Exactly solvable pieces for the spin-1/2 Heisenberg model on a 4/9-depleted simple cubic lattice, J = (1, 1, 1)

Spins 1/2 sit on an infinite simple cubic lattice with 4/9 of its sites removed. Its 3D cell has five sites (A, B1 to B4), and B3(−1,1,1) is B3 shifted by (−1,1,1) cells. Each cell's eight bonds form three symmetry classes:
class 1, J₁ = 1: A–B1, A–B2, A–B3, A–B4 (making four-arm stars)
class 2, J₂ = 1: B1–B3(−1,1,1), B2–B4(−1,−1,0) (making dimers)
class 3, J₃ = 1: B1–B4(−1,0,0), B2–B3(−1,0,0) (making dimers)
H = Σ J Sᵢ·Sⱼ counts each bond once, with ħ = 1. Bound the ground-state energy per site, e.

Decimal bounds are rounded outwards (lower ones down, upper ones up). Gaps and percentages come from the printed numbers.

Let cₖ be the mean of ⟨S·S⟩ over class k. The classes have 4/5, 2/5 and 2/5 bonds per site, so e = (4/5)c₁ + (2/5)c₂ + (2/5)c₃. An operator inequality on a small piece, averaged over its symmetry copies, constrains c₁, c₂ and c₃ in any state. Minimizing e under such constraints gives a lower bound. A piece's sites are numbered as listed, and a sum of spins shares its letter with its quantum number.

Single bonds allow −3/4 ≤ c₁, c₂, c₃ ≤ 1/4, so e ≥ −6/5, with the optimum c = (−3/4, −3/4, −3/4).

Stars.
(a) On the three-arm star {B1, A, B4(−1,0,0), B3(−1,1,1)}, K = S₂+S₃+S₄ and T = S₁+K give S₁·K = (1/2)T(T+1) − (1/2)K(K+1) − 3/8, with minimum −5/4 at (K, T) = (3/2, 1) (next −3/4 at (1/2, 0), then 1/4 at (1/2, 1)). Its bonds 1–2 (class 1), 1–4 (class 2) and 1–3 (class 3) give c₁ + c₂ + c₃ ≥ −5/4, which the last optimum's −9/4 violates.
(b) On the four-arm star {A, B1, B2, B3, B4}, K = S₂+S₃+S₄+S₅ and T = S₁+K give S₁·K = (1/2)T(T+1) − (1/2)K(K+1) − 3/8, with minimum −3/2 at (K, T) = (2, 3/2) (next −1 at (1, 1/2), then 0 at (0, 1/2)). Its four bonds of class 1 give 4c₁ ≥ −3/2, which the last optimum's −3 violates.
By (a) and (b), e = (2/5)(c₁ + c₂ + c₃) + (1/10)(4c₁) ≥ −1/2 − 3/20 = −13/20, now at c = (−3/8, −5/8, −1/4).

Trial states give upper bounds.
Put B1, B2, B3 and B4 down and A up, reversing with each step along the first axis. Then 4 of 4, 2 of 2 and 2 of 2 bonds are antiparallel, so c = (−1/4, −1/4, −1/4) and e ≤ −2/5 = −0.4.
On each antiparallel bond, with i up and j down, now apply exp(−2iθ SˣᵢSʸⱼ), and write s = sin θ, u = cos θ. These gates commute, and a partner of spin S shortens a site's mean spin by u^(2S). Summing 2S over a site's partners gives m = 4 (A) and 3 (B1, B2, B3, B4). With g = uᵐ⁻¹, a gated bond's ⟨S·S⟩ is multiplied by gᵢgⱼ + s(gᵢ + gⱼ):
  c₁ = −(1/4)u⁵ − (1/4)su² − (1/4)su³
  c₂ = −(1/4)u⁴ − (1/2)su²
  c₃ = −(1/4)u⁴ − (1/2)su²
At s = 0.33, c ≈ (−0.3303, −0.3455, −0.3455) and e ≤ −0.5406.

Each row keeps the pieces above it, except in the last column. Gaps run from the exact fractions above to the −0.5406 of the gated state, relative to its magnitude.
pieces added | inequalities kept for these pieces (the strongest for each left side) | e ≥ | gap | e ≥ from these and single bonds
single bonds | 6 | −1.2000 | 122% | −1.2000
stars | 5 | −0.6500 | 20% | −0.6500
Of the inequalities kept in all rows together, three aren't printed above, as no bound in the table needs them.

So −0.6500 ≤ e ≤ −0.5406. The gated state leaves slack 0.2287 in (a) and 0.1788 in (b). Multiplied by 2/5 and 1/10, that is 84% and 16% of the gap of 0.1094. With e ≤ −0.5406, the inequalities above force −0.375 ≤ c₁ ≤ −0.101; c₂ ≤ 0.149; c₃ ≤ 0.149.

Varying J₃ alone also uses:
  c₁ + c₃ ≥ −1, from equal weights on the two-arm star {B1, A, B4(−1,0,0)}
  c₁ + c₂ ≥ −1, from equal weights on the two-arm star {B1, A, B3(−1,1,1)}
The bound is then a broken line:
J₃ | optimal c | e ≥
0 to 1 | (−3/8, −5/8, −1/4) | −11/20 − (1/10)J₃
1 to 2 | (−3/8, −1/4, −5/8) | −2/5 − (1/4)J₃